Four bosons in a tilted lattice of three wells, in one dimension

Four bosons (ħ = m = 1) move in the continuum between hard walls at x = ±6, in the potential v(x) = −0.5 cos(πx/2) + 0.1x. They have the Gaussian repulsion w(r) = 4 exp(−4r²). E is the lowest level, and E′ the second level.

Bounds, including those on one-particle levels and Onsager's cost, are rounded outwards (lower ones down, upper ones up). Gaps come from the printed numbers.

The lowest one-particle levels are:
orbital | free wavenumber | energy to first order in v | certified at least
1 | (1/12)π | 0.034 + 0 | −0.398
2 | (1/6)π | 0.137 + 0 | −0.046
3 | (1/4)π | 0.308 − 0.250 | 0.365
4 | (1/3)π | 0.548 + 0 | 0.508
5 | (5/12)π | 0.857 + 0 | 0.888
6 | (1/2)π | 1.234 + 0 | 1.284
7 | (7/12)π | 1.679 + 0 | 1.702
Dropping w gives E ≥ −4 × 0.398 = −1.592.

Onsager: w is positive definite, so the four particles with countercharges 0.5, 0.4, 0.4 and 0.1 at −4.5, −2.75, 0 and 3.75 have energy ≥ 0, self-terms included. In place of their repulsion, v gains 0.5w(|x + 4.5|) + 0.4w(|x + 2.75|) + 0.4w(|x|) + 0.1w(|x − 3.75|), at a cost of ½(4 + 0.5² + 0.4² + 0.4² + 0.1²)w(0) + 0.2w(1.75) + 0.16w(2.75) + 0.04w(3.75) + 0.2w(4.5) + 0.04w(6.5) + 0.05w(8.25) ≤ 9.161. The new levels give E ≥ 4 × 0.401 − 9.161 = −7.557, worse than dropping w.

A preliminary trial state gives E ≤ 0.43. Bazley's inequality w ≥ P[P(w + c)⁻¹P]⁻¹P − c holds for any projection P and shift c > 0. If P keeps the orbital products with energy under the cutoff 0.43 + 6c, all others stay at or above 0.43, and a finite matrix gives the bound. Projected singly, the pairs in the orbitals (1,1,1,1), even or odd under exchange, would trade means for harmonic means:
pair | number | ⟨w⟩ | 1/⟨1/(w + 0.1)⟩ − 0.1
(1,1) even | 6 | 1.284 | 0.155
First order is about −1.592 + 6 × 1.284 ≈ 6.112. The cutoff 1.03 keeps 42 states and gives −0.604. The best trial state's main configurations in the first eight orbitals have these uncertified weights.
orbitals | energy | in that matrix's lowest state | in the best trial state
(1,1,2,3) | −2 × 0.398 − 0.046 + 0.365 = −0.477 | 0.0006 | 0.6032
(1,2,2,3) | −0.398 − 2 × 0.046 + 0.365 = −0.125 | 0.0002 | 0.0695
(1,1,2,2) | −2 × 0.398 − 2 × 0.046 = −0.888 | 0.2237 | 0.0551
(1,1,1,3) | −3 × 0.398 + 0.365 = −0.829 | 0.0004 | 0.0302
(1,1,2,4) | −2 × 0.398 − 0.046 + 0.508 = −0.334 | 0.0023 | 0.0284
(1,2,3,7) | −0.398 − 0.046 + 0.365 + 1.702 = 1.623 | left out | 0.0253
(1,2,3,4) | −0.398 − 0.046 + 0.365 + 0.508 = 0.429 | 0.0004 | 0.0162
all others | – | 0.7724 | 0.1721

Rayleigh–Ritz gives upper bounds, and gaps are relative to w's effect, 1.89.
c | cutoff | states | lower | upper | gap | time
0.1 | 1.03 | 42 | −0.61 | 0.72 | 70% | 30 ms
0.3 | 2.23 | 104 | −0.14 | 0.39 | 28% | 40 ms
0.7 | 4.63 | 337 | 0.14 | 0.33 | 10% | 80 ms
1.5 | 9.43 | 1230 | 0.261 | 0.299 | 2.0% | 0.92 s
At the fixed cutoff 4.63, c = 0.035 gives −0.43, c = 0.35 gives 0.05, c = 0.7 gives 0.14 and c = 0.77 gives only the omitted states' 4.63 − 6 × 0.77 = 0.01. Altogether 0.261 ≤ E ≤ 0.299.

The same method encloses the other states.
state | bound without w | main orbitals and weight | lower | upper | minus E
second level | −1.240 | (1,1,2,2), 36% | 0.558 | 0.623 | [0.259, 0.362]
third level | −0.888 | (1,2,2,3), 42% | 0.636 | 0.681 | [0.337, 0.420]

Other repulsions give:
w | E | E′ − E
0.4 exp(−4r²) | [−0.972, −0.950] | [0.137, 0.185]
exp(−4r²) | [−0.540, −0.478] | [0.165, 0.284]
2 exp(−4r²) | [−0.13, −0.01] | [0.002, 0.213]
6 exp(−4r²) | [0.376, 0.460] | [0.190, 0.484]